Temple's bound as a function of the coupling for a cosine potential between two walls

A particle on 0 < θ < π, with ψ = 0 at both ends, has H = −d²/dθ² + V with V = gP and P = −cos 2θ (ħ²/2m = 1). E₀ is its lowest energy. Enclose E₀ by explicit functions of a small g ≥ 0.

Bounds are rounded outwards (lower ones down, upper ones up). Percentage gaps come from the rounded numbers as printed.

Writing ψ = f(θ) sin θ turns H into −∇² + V on f, where ∇²f = f″ + 2f′ cot θ, with weight sin²θ, and V gains the constant 1. Put c = cos θ ∈ [−1, 1].

At g = 0, φ = 1 has energy 1 and the next level is 4. As
  P + 1 = 2 − 2c² = 2(1 − c²) ≥ 0
the next level stays at or above 4 − g. Averaging over the normalized measure, ⟨cⁿ⁺²⟩/⟨cⁿ⟩ = (n + 1)/(n + 4) and odd moments vanish, so ⟨c²⟩ = 1/4, ⟨c⁴⟩ = 1/8, ⟨c⁶⟩ = 5/64 and ⟨c⁸⟩ = 7/128. Then
  ⟨P⟩ = ⟨−2c² + 1⟩ = −1/2 + 1 = 1/2
  ⟨P²⟩ = ⟨4c⁴ − 4c² + 1⟩ = 1/2 − 1 + 1 = 1/2
so for g < 2, Temple's inequality puts E₀ between η = 1 + g/2 and η − (1/4)g²/(3 − 3g/2).

The state f = (1 + gh)φ with h = c²/4 − 1/16 has ⟨h⟩ = 0 and cancels the first order, leaving (H − η)f = g²Rφ with R = (P − 1/2)h = −c⁴/2 + c²/4 − 1/32. Here
  ⟨h²⟩ = ⟨c⁴/16 − c²/32 + 1/256⟩ = 1/128 − 1/128 + 1/256 = 1/256
  ⟨R⟩ = ⟨−c⁴/2 + c²/4 − 1/32⟩ = −1/16 + 1/16 − 1/32 = −1/32
  ⟨hR⟩ = ⟨−c⁶/8 + 3c⁴/32 − 3c²/128 + 1/512⟩ = −5/512 + 3/256 − 3/512 + 1/512 = −1/512
  ⟨R²⟩ = ⟨c⁸/4 − c⁶/4 + 3c⁴/32 − c²/64 + 1/1024⟩ = 7/512 − 5/256 + 3/256 − 1/256 + 1/1024 = 3/1024
So the squared norm is N = 1 + g²/256, and the form of H − η is q = −g²/32 − g³/512. With Δ = 3 − 3g/2, Temple's inequality reads (Δq − g⁴⟨R²⟩)/(ΔN − q) ≤ E₀ − η ≤ q/N while ΔN > q, that is
  (21g³/512 − 3g²/32)/(3 − 3g/2 + 11g²/256 − g³/256) ≤ E₀ − η ≤ (−g²/32 − g³/512)/(1 + g²/256)
Both sides start with the second-order term −g²/32.

At three couplings, the last bounds on E₀ and their gap as a share of the second-order term are
g | lower | upper | numerical (uncertified) | size of that term | gap
1/5 | 1.0987334 | 1.0987346 | 1.0987343 | 0.00125 | 0.096%
1/2 | 1.241898 | 1.241952 | 1.241941 | 0.00781 | 0.69%
1 | 1.46573 | 1.46693 | 1.46677 | 0.0313 | 3.8%